Proving Temple's hypothesis for ¹Σ⁺, ³Σ⁺ and ³Π in LiHeH₂⁵⁺ (line with spacings R, 2R and R, R = 1.25 bohr)

Two electrons move in the continuum around fixed nuclei: He, Li, H(1) and H(2) lie on a line in that order, with spacings R, 2R and R, where R = 1.25. In atomic units Ĥ = h₁ + h₂ + 1/r₁₂, with h = −∇²/2 − 2/r_He − 3/r_Li − 1/r_H(1) − 1/r_H(2). Energies omit the nuclear repulsion, 1/1.25 + 6/1.25 + 3/2.5 + 2/3.75 + 3/3.75 + 2/5 ≈ 8.533. The point group is C∞v, of whose rotations about the z axis only multiples of 45° are used to sort the states. In each of the sectors ¹Σ⁺ (totally symmetric), ³Σ⁺ and ³Π (transforming like x), the levels are E₀ ≤ E₁ ≤ …, with each multiplet counted once. How much repulsion must a bound on E₁ keep for Temple's inequality to bound E₀?

Bounds are rounded outwards (lower ones and ρ down, upper ones up). Gaps and widths come from the printed numbers, and the gaps are rounded up.

For a normalized ψ of K symmetrized correlated Gaussians, λ = ⟨Ĥ⟩ is an upper bound and r = (Ĥ − λ)ψ is the residual. If λ < ρ ≤ E₁, then (Ĥ − E₀)(Ĥ − ρ) ≥ 0, which gives Temple's E₀ ≥ λ − ‖r‖²/(ρ − λ). Even with half its kinetic energy, h is certified to stay above −13.1. So with T the electrons' kinetic energy and any s > 0, Ĥ + c ≥ (T + s)/2 for c = 26.2 + s/2. Dividing the product by Ĥ + c discounts the residual's short wavelengths, and gives the weighted bound E₀ ≥ λ − μ(ρ + c)/(ρ − λ) for a certified μ ≥ 2⟨r|(T + s)⁻¹|r⟩. Both norms are rounded up far enough to cover the rounding of λ.

The states of h below −1.45 are counted by the eigenvalues above 1 of its Birman–Schwinger kernel. Expanding that in 1540 Sturmians, with a bound on the rest, shows that eigenvalue number 19 is at most 0.951, so there are only 18: 8×σ + 4×π + δ. Gaussian orbitals |i⟩ approximate those, and 4×σ + 2×π more, marked °, allow for correlation. Bounds on their residuals prove h ≥ Σ eᵢ|i⟩⟨i| − 1.45(1 − P), where P projects on all 26. These are the main ones used below, with their radius about the centre of charge, their mean inverse distance from each kind of centre (which shows where they sit) and their e:

orbital | √⟨r²⟩ | ⟨1/r_He⟩ | ⟨1/r_Li⟩ | ⟨1/r_H(1)⟩ | ⟨1/r_H(2)⟩ | e
1σ | 0.869 | 0.90 | 2.91 | 0.39 | 0.26 | −6.826
2σ | 1.79 | 2.10 | 1.05 | 0.29 | 0.21 | −4.531
3σ | 1.93 | 0.36 | 0.62 | 1.00 | 0.58 | −3.034
1π | 1.63 | 0.72 | 0.91 | 0.35 | 0.24 | −2.996
4σ | 2.3 | 0.41 | 0.65 | 0.75 | 0.68 | −2.561
5σ | 2.2 | 0.71 | 0.66 | 0.43 | 0.41 | −2.198
2π | 2.3 | 0.52 | 0.53 | 0.44 | 0.31 | −2.063
6σ | 3.0 | 0.69 | 0.54 | 0.29 | 0.29 | −1.971
3π | 3.0 | 0.42 | 0.50 | 0.37 | 0.30 | −1.730
8σ | 3.2 | 0.31 | 0.44 | 0.40 | 0.36 | −1.581
4π | 3.2 | 0.37 | 0.38 | 0.40 | 0.36 | −1.519
5π° | 2.3 | 1.07 | 0.75 | 0.30 | 0.23 | −0.807
10σ° | 2.4 | 1.06 | 1.01 | 0.60 | 0.35 | −0.787
12σ° | 1.9 | 0.60 | 2.48 | 0.57 | 0.32 | −0.276

Without repulsion a configuration has its bare energy, the sum of its e. A state with an electron outside P is only known to lie above −6.826 − 1.45 = −8.276, a ceiling on every bound from these orbitals. Bazley's projection restores part of the repulsion: by Cauchy–Schwarz, 1/r₁₂ is at least the operator that is (Q r₁₂ Q)⁻¹ on a set Q of configurations and 0 elsewhere, so that replacement lowers every level. A bound is set either by an eigenvalue of the matrix inside Q or by something left outside. Q starts from the lowest two configurations. Each later step adds the lowest one outside if that holds the bound down, and otherwise the one that gains most at that step. The first few give a certificate: with their bare energies D on a diagonal and a rounded matrix M ≥ Q r₁₂ Q, completing squares in D + M⁻¹ − x leaves as many negative ones as there are eigenvalues below x. That is done with the exact M⁻¹ and shown rounded, without terms under 0.0005, and rounding M and x can leave it a little below the table's row for the same configurations. The conclusions use each table's last row, and not these short certificates. Each table also shows how far below λ the two bounds on E₀ fall with that ρ, rounded up.

¹Σ⁺ has 12·13/2 (σ⊗σ) + 6·7/2 (π⊗π) + 1·2/2 (δ⊗δ) = 100 configurations. With K = 256 (32 s), λ = −12.0122302, ‖r‖² = 0.312, s = 5, c = 28.7 and μ = 1.76×10⁻⁶.

added to Q | its bare energy | ρ set by | ρ | ρ − λ | Temple gap | weighted gap
nothing |  | 1σ 2σ | −11.357 | 0.6552302 | 0.477 | 0.0000466
(1σ)² | −6.826 − 6.826 = −13.652 | 1σ 2σ | −11.357 | 0.6552302 | 0.477 | 0.0000466
1σ 2σ | −6.826 − 4.531 = −11.357 | Q's matrix | −10.487 | 1.5252302 | 0.205 | 0.0000211
1σ 6σ | −6.826 − 1.971 = −8.797 | Q's matrix | −10.463 | 1.5492302 | 0.202 | 0.0000208
1σ 10σ° | −6.826 − 0.787 = −7.613 | Q's matrix | −10.435 | 1.5772302 | 0.198 | 0.0000204
1σ 12σ° | −6.826 − 0.276 = −7.102 | Q's matrix | −10.425 | 1.5872302 | 0.197 | 0.0000203
(2σ)² | −4.531 − 4.531 = −9.062 | Q's matrix | −10.416 | 1.5962302 | 0.196 | 0.0000202
all 100 |  | Q's matrix | −10.357 | 1.6552302 | 0.189 | 0.0000196

Dropping the repulsion already gives ρ > λ. For the first three, with x = −10.464:

rows of M | rows of M⁻¹, to four decimals | diagonal of D + M⁻¹ − x
0.760  −0.179  −0.021 | 1.3660  0.2090  0.0355 | −1.8220
−0.179  1.221  −0.301 | 0.2090  0.8752  0.1038 | −0.0178
−0.021  −0.301  2.580 | 0.0355  0.1038  0.4000 | 2.0670

The quadratic form is about 2.067(v₃ + 0.017v₁ + 0.050v₂)² − 1.823(v₁ − 0.114v₂)² + 0.0006v₂². Outside Q nothing is below 1σ 3σ at −9.860, so E₁ ≥ −10.464, against the table's −10.463.

³Σ⁺ has 12·11/2 (σ⊗σ) + 6·5/2 (π⊗π) = 81 configurations. With K = 256 (29 s), λ = −10.5731097, ‖r‖² = 0.290, s = 5, c = 28.7 and μ = 2.77×10⁻⁶.

added to Q | its bare energy | ρ set by | ρ | ρ − λ | Temple gap | weighted gap
nothing |  | 1σ 3σ | −9.860 | 0.7131097 | 0.407 | 0.0000732
1σ 2σ | −6.826 − 4.531 = −11.357 | 1σ 3σ | −9.860 | 0.7131097 | 0.407 | 0.0000732
1σ 3σ | −6.826 − 3.034 = −9.860 | Q's matrix | −9.425 | 1.1481097 | 0.253 | 0.0000466
1σ 5σ | −6.826 − 2.198 = −9.024 | Q's matrix | −9.420 | 1.1531097 | 0.252 | 0.0000464
2σ 3σ | −4.531 − 3.034 = −7.565 | Q's matrix | −9.416 | 1.1571097 | 0.251 | 0.0000462
1σ 8σ | −6.826 − 1.581 = −8.407 | Q's matrix | −9.414 | 1.1591097 | 0.251 | 0.0000461
1σ 12σ° | −6.826 − 0.276 = −7.102 | Q's matrix | −9.411 | 1.1621097 | 0.250 | 0.0000460
all 81 |  | Q's matrix | −9.403 | 1.1701097 | 0.248 | 0.0000457

Dropping the repulsion already gives ρ > λ. For the first three, with x = −9.42:

rows of M | rows of M⁻¹, to four decimals | diagonal of D + M⁻¹ − x
1.413  −0.003  0.054 | 0.7084  −0.0019  −0.0186 | −1.2286
−0.003  2.296  −0.353 | −0.0019  0.4471  0.0754 | 0.0071
0.054  −0.353  2.095 | −0.0186  0.0754  0.4905 | 0.8865

The quadratic form is about −1.229(v₁ + 0.002v₂ + 0.015v₃)² + 0.887(v₃ + 0.085v₂)² + 0.0007v₂². Outside Q nothing is below 1σ 4σ at −9.387, so E₁ ≥ −9.42.

³Π has 12·6 (σ⊗π) + 6·1 (π⊗δ) = 78 configurations. With K = 256 (55 s), λ = −9.071693, ‖r‖² = 0.271, s = 10, c = 31.2 and μ = 1.53×10⁻⁵. This ψ also reaches ³Φ, which Bazley's bound puts above −8.276.

added to Q | its bare energy | ρ set by | ρ | ρ − λ | Temple gap | weighted gap
nothing |  | 1σ 2π | −8.889 | 0.182693 | 1.49 | 0.001869
1σ 1π | −6.826 − 2.996 = −9.822 | 1σ 2π | −8.889 | 0.182693 | 1.49 | 0.001869
1σ 2π | −6.826 − 2.063 = −8.889 | 1σ 3π | −8.556 | 0.515693 | 0.526 | 0.000672
1σ 3π | −6.826 − 1.730 = −8.556 | Q's matrix | −8.448 | 0.623693 | 0.435 | 0.000559
1σ 5π° | −6.826 − 0.807 = −7.633 | Q's matrix | −8.438 | 0.633693 | 0.428 | 0.000550
1σ 4π | −6.826 − 1.519 = −8.345 | Q's matrix | −8.436 | 0.635693 | 0.427 | 0.000548
2σ 3π | −4.531 − 1.730 = −6.261 | Q's matrix | −8.435 | 0.636693 | 0.426 | 0.000548
all 78 |  | Q's matrix | −8.430 | 0.641693 | 0.423 | 0.000543

Dropping the repulsion already gives ρ > λ. For the first three, with x = −8.448:

rows of M | rows of M⁻¹, to four decimals | diagonal of D + M⁻¹ − x
1.491  −0.027  −0.366 | 0.6928  −0.0050  0.0906 | −0.6812
−0.027  2.250  0.330 | −0.0050  0.4523  −0.0536 | 0.0113
−0.366  0.330  2.816 | 0.0906  −0.0536  0.3732 | 0.2652

The quadratic form is about −0.681(v₁ + 0.007v₂ − 0.133v₃)² + 0.277(v₃ − 0.196v₂)² + 0.0007v₂². Outside Q nothing is below 1σ 4π at −8.345, so E₁ ≥ −8.448.

Below, E₀ is enclosed by λ and the smallest gap. Separate Ritz calculations bound E₁ from above. The width of E₀'s enclosure is given relative to the ionization energy (the ion's ground energy, from a separate trial function, less this level's upper bound: −6.824 + 12.012 = 5.188 for ¹Σ⁺, −6.824 + 10.573 = 3.749 for ³Σ⁺, −6.824 + 9.071 = 2.247 for ³Π).

sector | leading configurations of E₀ → E₁ (uncertified) | E₀ | width | E₁ | E₁ − E₀
¹Σ⁺ | (1σ)² (95%) → 1σ 2σ (94%) | [−12.0122498, −12.0122302] | 0.00038% | [−10.357, −10.276] | [1.655, 1.737]
³Σ⁺ | 1σ 2σ (over 99%) → 1σ 3σ (91%) | [−10.5731554, −10.5731097] | 0.0012% | [−9.403, −9.396] | [1.170, 1.178]
³Π | 1σ 1π (97%) → 1σ 2π (92%) | [−9.072236, −9.071693] | 0.024% | [−8.43, −8.401] | [0.641, 0.672]

The second Ritz value of ψ's Gaussians, −9.386 in ³Σ⁺, is above E₁ and would be a false ρ. The lowest triplet is ³Σ⁺, as the same methods give ³Π ≥ −9.072236 and at least −8.276 in every other sector.